Rydberg blockade on an 8×3 array, at detuning Δ = 2

24 atoms sit on a square grid of spacing 1:
  1  2  3
  4  5  6
  7  8  9
 10 11 12
 13 14 15
 16 17 18
 19 20 21
 22 23 24
A radius of 1.2 blockades 37 pairs. No such pair may be doubly excited. In units of half the Rabi frequency, H = −Σ σˣᵢ − Δk on the allowed configurations, where k counts excited atoms and Δ = 2. Bound the lowest energy E₀.

Bounds, including those on Hψ/ψ, ⟨k⟩ and the cliques' levels, are rounded outwards (lower ones down, upper ones up). Widths come from the printed bounds.

Keeping the blockade only inside the cliques {1,2}, {3,6}, {4,5}, {7,10}, {8,9}, {11,14}, {12,15}, {13,16}, {17,18}, {19,20}, {21,24}, {22,23} enlarges the space, which can only lower the energy. Each clique is then a superatom whose drive grows as √size, with lowest level −(2 + √(4 + 4×2))/2 > −2.733, so E₀ ≥ −12×2.733 = −32.796.

Off-diagonal elements are ≤ 0, so E₀ ≥ min Hψ/ψ for any ψ > 0 (Barta). The N(k) configurations with k excitations leave at most F(k) atoms free to be excited. Take ψ = 1.36ᵏ. Then Hψ/ψ (last column) is lowest for an excited set that leaves the most free:
k | N | such a set | its free atoms | F | −k/1.36 − 2k − 1.36F ≥
0 | 1 | {} | {1…24} | 24 | −32.64
1 | 24 | {1} | {3,5…24} | 21 | −31.3
2 | 239 | {1,3} | {5,7…24} | 19 | −31.32
3 | 1292 | {1,3,5} | {7,9…24} | 17 | −31.33
4 | 4176 | {1,3,5,7} | {9,11…24} | 15 | −31.35
5 | 8406 | {1,3,5,7,9} | {11,13…24} | 13 | −31.36
6 | 10,692 | {1,3,5,7,9,11} | {13,15…24} | 11 | −31.38
7 | 8604 | {1,3,5,7,9,11,13} | {15,17…24} | 9 | −31.39
8 | 4374 | {1,3,5,7,9,11,13,15} | {17,19…24} | 7 | −31.41
9 | 1416 | {1,3,5,7,9,11,13,15,17} | {19,21,22,23,24} | 5 | −31.42
10 | 297 | {1,3,5,7,9,11,13,15,17,19} | {21,23,24} | 3 | −31.44
11 | 38 | {1,3,5,7,9,11,13,15,17,19,21} | {23} | 1 | −31.45
12 | 2 | {1,3,5,7,9,11,13,15,17,19,21,23} | {} | 0 | −32.83
So this ψ gives E₀ ≥ −32.83. From above, ψ = 3.1ᵏ weights the rows by N×9.61ᵏ, mostly k = 8 (4.5%), k = 9 (14.0%), k = 10 (28.2%), k = 11 (34.7%) and k = 12 (17.5%). The unrounded weights give ⟨k⟩ ≥ 10.4349, so E₀ ≤ −(2 + 2/3.1)⟨k⟩ ≤ −27.60.

Now let ψ be any function of k. Barta gives E₀ ≥ −31.46 if every ratio r(k) = ψ(k+1)/ψ(k) has F(k)r(k) ≤ 31.46 − 2k − k/r(k−1). Rounding each down:
  r(0) = 31.46/24 → 1.31
  r(1) = (31.46 − 2 − 1/1.31)/21 → 1.366
  r(2) = (31.46 − 4 − 2/1.366)/19 → 1.368
  r(3) = (31.46 − 6 − 3/1.368)/17 → 1.368
  r(4) = (31.46 − 8 − 4/1.368)/15 → 1.369
  r(5) = (31.46 − 10 − 5/1.369)/13 → 1.369
  r(6) = (31.46 − 12 − 6/1.369)/11 → 1.37
  r(7) = (31.46 − 14 − 7/1.37)/9 → 1.372
  r(8) = (31.46 − 16 − 8/1.372)/7 → 1.375
  r(9) = (31.46 − 18 − 9/1.375)/5 → 1.382
  r(10) = (31.46 − 20 − 10/1.382)/3 → 1.408
  r(11) = (31.46 − 22 − 11/1.408)/1 → 1.647
and finally 31.46 − 24 − 12/1.647 ≈ 0.17 ≥ 0. This is a tridiagonal eigenproblem with squared off-diagonals (k+1)F(k) = 24, 42, 57, 68, 75, 78, 77, 72, 63, 50, 33, 12. Rayleigh's upper bound replaces F(k) by its mean (k+1)N(k+1)/N(k), giving 24, 2²×239/24 ≈ 39.8, 3²×1292/239 ≈ 48.7, 4²×4176/1292 ≈ 51.7, 5²×8406/4176 ≈ 50.3, 6²×10692/8406 ≈ 45.8, 7²×8604/10692 ≈ 39.4, 8²×4374/8604 ≈ 32.5, 9²×1416/4374 ≈ 26.2, 10²×297/1416 ≈ 21.0, 11²×38/297 ≈ 15.5, 12²×2/38 ≈ 7.58.

Barta's and Rayleigh's bounds, each optimized separately, with parameters counted after symmetry and widths relative to the 4.9927 that driving provably gains below −24:
  ψ(k), from the two tridiagonal eigenvalues (12 parameters): [−31.4522, −27.6140], 77%
  a factor per excited atom (8 parameters, 0.1 s): [−32.7847, −27.8243], 99.4%
  × a function of k (19 parameters, 0.5 s): [−30.8555, −27.8302], 61%
  × a factor per free atom (27 parameters, 2 s): [−29.2754, −28.7302], 11%
  × pair factors at distance 2 in the blockade graph (43 parameters, 1 s): [−29.1408, −28.7912], 7.0%
  eigenvector (all 39,561 configurations, 0.2 s): [−28.9928, −28.9927]

Elsewhere ψ(k) gives [−5.25, −4.98] at Δ = −4, [−16.27, −12.98] at Δ = 0 and [−240.61, −240.37] at Δ = 20. For large Δ the ends approach −12Δ − 12/Δ and −12Δ − 7.58/Δ.